A stack of three layers of electrons and holes

Fermions with the Coulomb interaction fill parallel planes, each with density 1/(πr_s²) and a neutralizing background in that plane, with no tunnelling. In Hartree units, we bound the ground-state energy per particle, ε, for d = 2, 5 and 10.

Layer | Height z | Charge | r_s | Flavours | Principal masses
1 | 0 | −1 | 3 | 4 | 1, 4
2 | d | 1 | 6 | 2 | 1
3 | 2d | 1 | 4 | 2 | 1

Bounds on ε are rounded outwards (lower ones down, upper ones up). Gaps and the trial's gain come from the printed numbers.

A layer with ν flavours has kinetic energy at least t = 1/(ν m r_s²), and its Fermi sea has the exchange energy −8/(3π√ν r_s), with m the masses' geometric mean and exchange reduced by the ellipse. From above, each layer is independently a sea, a polarized sea or a crystal (a polarized determinant of Gaussians on a triangular lattice). Let x be its share of the particles.

Layer | Share x | t | Exchange | Best state | Kinetic | Potential
1 | 16/29 | 0.0139 | −0.137 | polarized | 0.0556 | −0.2747
2 | 4/29 | 0.0139 | −0.100 | crystal | 0.0352 | −0.1530
3 | 9/29 | 0.0312 | −0.150 | crystal | 0.0787 | −0.2292
So Σxt = 0.0193 and ε ≤ −0.183.

From below (Onsager, Lieb–Narnhofer), smear each charge of layer i, and its background, over a ball of radius Rᵢ, and let zᵢⱼ be the layers' distances. By Newton's theorem that can only lower repulsion, and leaves attraction alone if Rᵢ + Rⱼ ≤ zᵢⱼ. The smeared energy is positive, once the self-energies 3x/(5R) are added. A sheet's potential is −2πn|z|, so unsmearing the backgrounds costs xᵢ⟨|zᵢⱼ + h − h′| − zᵢⱼ⟩/r_s,j² for each ordered pair of layers, h and h′ being heights in their balls. Within a layer that's 18xR/(35r_s²). For hollow shells 3/5 and 18/35 become 1/2 and 2/3.

d = 2 | 1 | 2 | 3
R | 1.28 | 0.72 | 2.72
R/r_s | 0.43 | 0.12 | 0.68
self-energy | 0.2586 | 0.1149 | 0.0685
own background | 0.0404 | 0.0014 | 0.0271
Opposite charges about touch for 1–2 (1.28 + 0.72 ≤ 2) and 1–3 (1.28 + 2.72 ≤ 4). The overlap 2–3 (0.72 + 2.72 > 2) costs 0.0006. So ε ≥ 0.0193 − 0.4420 − 0.0689 − 0.0006, which certifies −0.493.

d = 5 | 1 | 2 | 3
R | 2.7 | 2.3 | 4.3
R/r_s | 0.90 | 0.38 | 1.1
self-energy | 0.1226 | 0.0360 | 0.0433
own background | 0.0851 | 0.0045 | 0.0429
Opposite charges about touch for 1–2 (2.7 + 2.3 ≤ 5). The overlap 2–3 costs less than 0.0001. So ε ≥ 0.0193 − 0.2019 − 0.1325 − 0.0001, which certifies −0.316.

d = 10 | 1 | 2 | 3
R | 3.2 | 6.5 | 4.3
R/r_s | 1.1 | 1.1 | 1.1
self-energy | 0.1034 | 0.0127 | 0.0433
own background | 0.1009 | 0.0128 | 0.0429
Opposite charges about touch for 1–2 (3.2 + 6.5 ≤ 10). The overlap 2–3 costs less than 0.0001. So ε ≥ 0.0193 − 0.1594 − 0.1566 − 0.0001, which certifies −0.297.

ε ≥ | d = 2 | d = 5 | d = 10
equal shells | −0.538 (R = 1) | −0.322 (R = 2.5) | −0.317 (R = 3)
unequal shells | −0.441 | −0.317 | −0.310
unequal balls | −0.493 | −0.316 | −0.297
best gap/0.202, the trial's gain over Σxt | 128% | 66% | 56%